Four particles with anharmonic springs in one dimension: the lowest level of each permutation symmetry

Four particles of equal mass move in the one-dimensional continuum at zero total momentum, with H = Σpᵢ²/2m + Σv(rᵢⱼ) over 6 pairs and v(r) = r² + r⁴. Units are ħ = m = 1. Functions of their positions are sorted by Young diagrams, from the symmetric [4] to the antisymmetric [1,1,1,1]. Bound the bottom E of the spectrum for each diagram. Which orderings follow?

Bounds and ranges are rounded outwards (lower ends down, upper ends up). Gaps come from the printed numbers.

Pairs. At zero total momentum H is the sum over pairs of ap² + v with a = 2/4 (Hall–Post), so an even pair is above that operator's lowest even level, and an odd pair above its lowest odd one. These are at least 0.926 and 3.057. On average, even pairs outnumber odd ones by the diagram's content, Σ(column − row).
Stars. H is also half the sum, over each choice of a central particle, of the others moving independently around it in ap² + v with a = 1/3 (Lévy-Leblond). They must fill its levels as if each column of the diagram were one kind of fermion. Let Fₙ be the sum of the lowest n, and F′ₙ the same for particles that must vanish at the centre, which see each odd level twice. A column of length n then contributes [(4 − n)Fₙ + nF′ₙ₋₁]/2. The lowest states are at or above 0.732, 2.401, 4.402 and 6.633.
diagram | content | even, odd pairs | pairs: E ≥ | star sum | stars: E ≥
[4] | 6 | 6, 0 | 5.55 | 6 F₁ | 4.39
[3,1] | 2 | 4, 2 | 9.81 | F₂ + F′₁ + 3 F₁ | 7.73
[2,2] | 0 | 3, 3 | 11.94 | 2 F₂ + 2 F′₁ | 11.06
[2,1,1] | −2 | 2, 4 | 14.08 | 0.5 F₃ + 1.5 F′₂ + 1.5 F₁ | 12.06
[1,1,1,1] | −6 | 0, 6 | 18.34 | 2 F′₃ | 22.87
Stars beat pairs for [1,1,1,1].

Upper bounds come from one determinant for each column, a product that has exactly that symmetry because the columns fill nested sets of oscillator orbitals, the lowest being exp(−r²/2s). With Q quanta, their internal kinetic energy is (Q + 1.5)/2s, and their potential energy is a sum of Talmi integrals Iₖ, the means of v in the densities r²ᵏ exp(−r²/2s). As v is convex in r², any tangent α + λr² lies below it, and that solvable problem bounds E from the same side (envelope theory). The gap to the best lower bound is relative to the trial state's kinetic energy.
diagram | Q | ⟨V⟩ | s | E ≤ | envelope: E ≥ | gap
[4] | 0 | 6I₀ | 0.229 | 5.60 | 4.82 | 1.5%
[3,1] | 1 | 4I₀ + 2I₁ | 0.212 | 9.91 | 8.53 | 1.7%
[2,2] | 2 | (11/4)I₀ + (5/2)I₁ + (3/4)I₂ | 0.202 | 14.43 | 12.53 | 22%
[2,1,1] | 3 | (15/8)I₀ + (33/8)I₁ − (15/8)I₂ + (15/8)I₃ | 0.189 | 19.60 | 16.77 | 24%
[1,1,1,1] | 6 | (475/64)I₁ − (159/16)I₂ + (465/32)I₃ − (175/16)I₄ + (315/64)I₅ | 0.169 | 35.83 | 30.74 | 23%

What follows. The bounds order 10 of the 10 pairs of diagrams, through chains of these steps: [4] is below [3,1]; [3,1] is below [2,2]; [2,2] is below [2,1,1]; [2,1,1] is below [1,1,1,1]. The step from [4] to [3,1] costs between 4.21 and 4.36.